22 free fermions in a polyomino of 16 squares

· · A · · · ·
· B C D E F G
H I J K L M ·
· N · O P · ·

A to P are unit squares. Spinless fermions fill the lowest 22 levels λₙ of the continuum −∇² in their union, which has hard walls. Bound each level and the total energy. Which level is sin πx sin πy?

Bounds are rounded outwards (lower ones down, upper ones up). Gaps and percentages come from the printed bounds.

With area 16, the Li–Yau bound on the sum is 2π×22²/16 ≥ 190.0. Cutting the region into rectangles, and freeing each side that isn't entirely wall, lowers every level. A rectangle's levels are π² times the sum of (half-waves/length)² along x and y:

piece | size | hard on | levels/π²
A | 1×1 | left, right, top | 1 + (1/2)² = 5/4; too high: 1 + (3/2)² = 13/4
BI | 1×2 | top | 0 + (1/4)² = 1/16; 0 + (3/4)² = 9/16; 1 + (1/4)² = 17/16; 0 + (5/4)² = 25/16; 1 + (3/4)² = 25/16; too high: 1 + (5/4)² = 41/16
CJ | 1×2 | bottom | 0 + (1/4)² = 1/16; 0 + (3/4)² = 9/16; 1 + (1/4)² = 17/16; 0 + (5/4)² = 25/16; 1 + (3/4)² = 25/16; too high: 1 + (5/4)² = 41/16
DEFKLM | 3×2 | top | 0 + (1/4)² = 1/16; (1/3)² + (1/4)² = 25/144; (2/3)² + (1/4)² = 73/144; 0 + (3/4)² = 9/16; (1/3)² + (3/4)² = 97/144; (2/3)² + (3/4)² = 145/144; 1 + (1/4)² = 17/16; 0 + (5/4)² = 25/16; 1 + (3/4)² = 25/16; too high: (1/3)² + (5/4)² = 241/144
G | 1×1 | right, bottom, top | (1/2)² + 1 = 5/4; too high: (3/2)² + 1 = 13/4
H | 1×1 | left, bottom, top | (1/2)² + 1 = 5/4; too high: (3/2)² + 1 = 13/4
N | 1×1 | left, right, bottom | 1 + (1/2)² = 5/4; too high: 1 + (3/2)² = 13/4
OP | 2×1 | left, right, bottom | (1/2)² + (1/2)² = 1/2; 1 + (1/2)² = 5/4; too high: (1/2)² + (3/2)² = 5/2

Hard partitions raise every level:

piece | size | levels/π²
A, G, H, N | 1×1 | 1 + 1 = 2; too high: 1 + 2² = 5
BCDEFIJKLM | 5×2 | (1/5)² + (1/2)² = 29/100; (2/5)² + (1/2)² = 41/100; (3/5)² + (1/2)² = 61/100; (4/5)² + (1/2)² = 89/100; (1/5)² + 1 = 26/25; (2/5)² + 1 = 29/25; 1 + (1/2)² = 5/4; (3/5)² + 1 = 34/25; (4/5)² + 1 = 41/25; (6/5)² + (1/2)² = 169/100; 1 + 1 = 2; (7/5)² + (1/2)² = 221/100; (1/5)² + (3/2)² = 229/100; (2/5)² + (3/2)² = 241/100; (6/5)² + 1 = 61/25; (3/5)² + (3/2)² = 261/100; too high: (8/5)² + (1/2)² = 281/100
OP | 2×1 | (1/2)² + 1 = 5/4; 1 + 1 = 2; too high: (3/2)² + 1 = 13/4

Crouzeix–Raviart levels μₙ on triangles of diameter at most h give 1/λₙ ≤ 1/μₙ + (0.1893h)² (Liu). This proves λ₂₅ ≥ 26.1, which lets the Lehmann–Goerisch method turn 24 piecewise polynomial Ritz functions into lower bounds. Level by level, there are four lower bounds and two upper ones:

n | ≥ cut | ≥ enclosing 7×4 box | ≥ Liu | ≥ Lehmann | ≤ Ritz | ≤ partitioned
1 | 0.61 | 0.81 | 2.11 | 2.1366 | 2.1367 | 2.87
2 | 0.61 | 1.42 | 3.37 | 3.4137 | 3.4138 | 4.05
3 | 0.61 | 2.42 | 5.06 | 5.1176 | 5.1177 | 6.03
4 | 1.71 | 2.66 | 5.87 | 5.9359 | 5.9360 | 8.79
5 | 4.93 | 3.27 | 7.48 | 7.5940 | 7.5941 | 10.27
6 | 5.00 | 3.83 | 8.46 | 8.5970 | 8.5971 | 11.45
7 | 5.55 | 4.28 | 10.06 | 10.2019 | 10.2020 | 12.34
8 | 5.55 | 5.65 | 10.54 | 10.7132 | 10.7134 | 12.34
9 | 5.55 | 5.69 | 11.42 | 11.5669 | 11.5671 | 13.43
10 | 6.64 | 5.75 | 12.22 | 12.4282 | 12.4283 | 16.19
11 | 9.93 | 6.35 | 12.83 | 13.0095 | 13.0096 | 16.68
12 | 10.48 | 7.36 | 14.12 | 14.3660 | 14.3662 | 19.74
13 | 10.48 | 7.50 | 15.25 | 15.4753 | 15.4755 | 19.74
14 | 10.48 | 7.86 | 15.69 | 15.9422 | 15.9424 | 19.74
15 | 12.33 | 8.77 | 16.28 | 16.5780 | 16.5782 | 19.74
16 | 12.33 | 9.71 | 16.90 | 17.1853 | 17.1856 | 19.74
17 | 12.33 | 10.07 | 18.91 | 19.2300 | 19.2311 | 19.74
18 | 12.33 | 10.48 | 19.35 | 19.7391 | 19.7393 | 21.82
19 | 12.33 | 10.58 | 20.67 | 21.0835 | 21.0848 | 22.61
20 | 15.42 | 10.67 | 21.04 | 21.5121 | 21.5127 | 23.79
21 | 15.42 | 11.68 | 21.83 | 22.3260 | 22.3272 | 24.09
22 | 15.42 | 12.33 | 23.00 | 23.5839 | 23.5861 | 25.76

Below, bracketing sums the cut and partitioned columns, and the finer Liu row and the last row sum theirs. The other rows are separate runs. Rows with a polynomial degree use Lehmann–Goerisch and Ritz, on meshes that are plain or graded towards the re-entrant corners. Liu's totals are compared with the last upper bound.

method | size | total ≥ | total ≤ | gap/upper | time
bracketing | 8 and 6 pieces | 186 | 351 | 47% | –
Liu, h = 0.50 | 360 edges | 236.8 | – | 20% | 60 ms
Liu, h = 0.13 | 6048 edges | 292.4 | – | 1.8% | 0.9 s
degree 2 | 105 functions | no bound, as Ritz value 24 is 30.80 | 330.2 | – | 7 ms
degree 3 | 253 functions | 279 | 300 | 7.0% | 30 ms
degree 3, graded | 1069 functions | 291.6 | 298.5 | 2.3% | 90 ms
degree 5, graded | 5381 functions | 297.7359 | 297.7449 | 0.0030% | 0.5 s

The function sin πx sin πy vanishes on every grid line, so 2π² = 19.739… is an exact level. Only the enclosure of λ₁₈ contains it, so it is that level, and simple. It has 16 nodal domains, where Courant's theorem allows 18.